Bose–Hubbard model on the honeycomb lattice with second neighbours at fixed chemical potential: moment bootstrap

Each site of the infinite honeycomb lattice with second neighbours (short bonds to first and long bonds to second neighbours) holds any number of bosons, n = b†b. A site has 3 short bonds and 6 long bonds.
H = −Σ_short (b_i†b_j + h.c.) − ½ Σ_long (b_i†b_j + h.c.) + 8 Σ n_i(n_i − 1) − 2 Σ n_i.
Bound e, the lowest energy per site over all particle numbers.

Bounds and proved ranges are rounded outwards (lower ends down, upper ends up). Gaps come from the rounded bounds.

For a first lower bound, dropping (b_i − b_j)†(b_i − b_j) ≥ 0 from every bond leaves 8n(n − 1) − 8n on each site. For n = 0, 1, 2, … this convex function starts 0, −8, 0, 24, so e ≥ −8.

Trial states give the upper bounds −3.741 from a mean-field product with ⟨n⟩ = 0.83 and |⟨b⟩| = 0.77; −3.776 from a product of clusters of 4 sites.

The bootstrap works with the moments of a large periodic lattice's ground state, which stays a ground state when averaged over the space group, complex conjugation and the global phase. Let 1 be a neighbour of site 0 across a short bond and 2 be a neighbour across a long bond, and average over the choices. Then
e = −2⟨n⟩ + 8⟨b†²b²⟩ − 3⟨b₀†b₁⟩ − 3⟨b₀†b₂⟩.
Minimizing this under constraints that the ground state obeys gives a lower bound. For any operators O, the matrix ⟨O†O′⟩ is positive (positivity), and ⟨[H, O]⟩ = 0 (stationarity). As no O can lower the energy, the matrix G(O, O′) = ½⟨O†[H, O′] + O′†[H, O]⟩ is positive too (stability). For example,
G(b, b) = 2⟨n⟩ − 16⟨b†²b²⟩ + 3⟨b₀†b₁⟩ + 3⟨b₀†b₂⟩
G(b†, b†) = −2 + 30⟨n⟩ + 16⟨b†²b²⟩ − 3⟨b₀†b₁⟩ − 3⟨b₀†b₂⟩
G(n, n) = 3⟨b₀†b₁⟩ + 3⟨b₀†b₂⟩
G(b², b²) = −12⟨b†²b²⟩ − 32⟨b†³b³⟩ + 6⟨b₀†²b₀b₁⟩ + 6⟨b₀†²b₀b₂⟩
G(b†b², b†b²) = −14⟨b†²b²⟩ − 46⟨b†³b³⟩ − 16⟨b†⁴b⁴⟩ + 6⟨b₀†²b₀b₁⟩ + 6⟨b₀†²b₀b₂⟩ + 3⟨b₀†³b₀²b₁⟩ + 3⟨b₀†³b₀²b₂⟩
G(b†², b†²) = 24 + 240⟨n⟩ + 204⟨b†²b²⟩ + 32⟨b†³b³⟩ − 12⟨b₀†b₁⟩ − 12⟨b₀†b₂⟩ − 6⟨b₀†²b₀b₁⟩ − 6⟨b₀†²b₀b₂⟩
G(b, b†b²) = −14⟨b†²b²⟩ − 16⟨b†³b³⟩ + 3⟨b₀†²b₀b₁⟩ + 3⟨b₀†²b₀b₂⟩

The first rung is positivity for the operators 1, b₀², b₀³, and b, b† and n on site 0 and its 9 neighbours. Later rungs add stationarity and stability, which grow with the moments in use, and these groups of operators with their adjoints (not counting any that the first rung has):
hops (18 operators): b_i†b_j, n_j on bonds at site 0
cubics (92 operators): b_i, n_i b_i, n_i b_j, b_i†b_j² on the hops' bonds
pairs (37 operators): b_i², b_i b_j there
quartics (55 operators): b_i†²b_i², b_i†²b_i b_j, n_i n_j there
integers: ⟨O†(n₀ − m)(n₀ − m − 1)O′⟩ is positive, for m = 0…3 and O of degree 2 or less
Each dual certificate is checked in interval arithmetic. Its residual is controlled by a priori bounds ⟨b†ᵏbᵏ⟩ ≤ 1.5, 0.75, 0.49, 0.37, … for k = 1, 2, …, which follow from G(bᵏ, bᵏ) ≥ 0.

Each row keeps the earlier constraints. Where there was a choice, the first column shows the gap that each candidate would leave, and the best was taken. Gaps to −3.776 are relative to the size of the best trial state's hopping energy, which is 3.59.
gap if added | added | moments | largest matrix | e ≥ | gap | seconds (other candidates excluded)
– | first rung | 15 | 11 | −8.001 | 118% | 0.03
– | stationarity and stability | 27 | 11 | −8.001 | 118% | 0.03
hops 24%, cubics 15%, pairs 117%, quartics 100%, integers 118% | cubics | 179 | 56 | −4.326 | 15% | 0.1
hops 12%, pairs 14%, quartics 13%, integers 12% | hops | 335 | 56 | −4.201 | 12% | 0.3
pairs 11%, quartics 9.6%, integers 9.9% | quartics | 2051 | 84 | −4.119 | 9.6% | 15
pairs 8.5%, integers 8.3% | integers | 2051 | 84 | −4.075 | 8.3% | 13
– | pairs | 2051 | 84 | −4.072 | 8.2% | 18
The last rung has 117 stationarity equations. Its gap is 16% without stability, 11% without hops, 9.9%* without quartics, 9.0% without cubics, 8.5% without integers, 8.3% without pairs and 8.3% without stationarity. An asterisk means that the solver stalled short of the optimum, and the entry is the best that was certified with those constraints or some of them.

Some optimal moments of the first and last rungs follow. They are uncertified, and quantities at an optimum use their unrounded values. Extremizing a moment on the last rung, with the energy held below the best trial state's, proves a range for it. A dash marks a first-rung moment that isn't in e, or a range that wasn't calculated.
moment | first rung | last rung | proved range
⟨n⟩ | 1.00 | 0.87 | 0.74 to 0.97
⟨b†²b²⟩ | 0.00 | 0.18 | 0.10 to 0.24
⟨b₀†b₁⟩ | 1.00 | 0.64 | 0.49 to 0.69
⟨b₀†b₂⟩ | 1.000 | 0.624 | –
⟨n₀n₁⟩ | – | 0.710 | –
⟨b†³b³⟩ | – | 0.017 | –
At the last optimum, G(b, b†b²)² ≤ G(b, b) G(b†b², b†b²) reads 0.932² ≤ 2.63 × 0.675. The density is strictly between 0 and 1, which excludes a Mott insulator of integer filling. In all, −4.072 ≤ e ≤ −3.776. Fitted to the last rung's moments, the operator A ≈ b₀ + 1.77n₀b₀ − 0.62 Σ_short b_j + 0.087 Σ_long b_j + 0.022n₀ Σ_short b_j − 0.0085n₀ Σ_long b_j − 0.83 Σ_short n_j b_j + 0.24 Σ_long n_j b_j has ⟨A†A⟩ = 0.00068 before rounding, against 0.87 for its first term alone, so its square is a nearly tight constraint.

With stationarity, stability, cubics, hops and quartics added, at other chemical potentials:
coefficient of Σ n | e ≥ | trial state's e | ⟨n⟩
2 | −1.25 | −1.06 | 0.39 to 0.65
−6 | −7.97 | −7.61 | 0.94 to 1.22
−10 | −12.82 | −12.41 | 1.19 to 1.48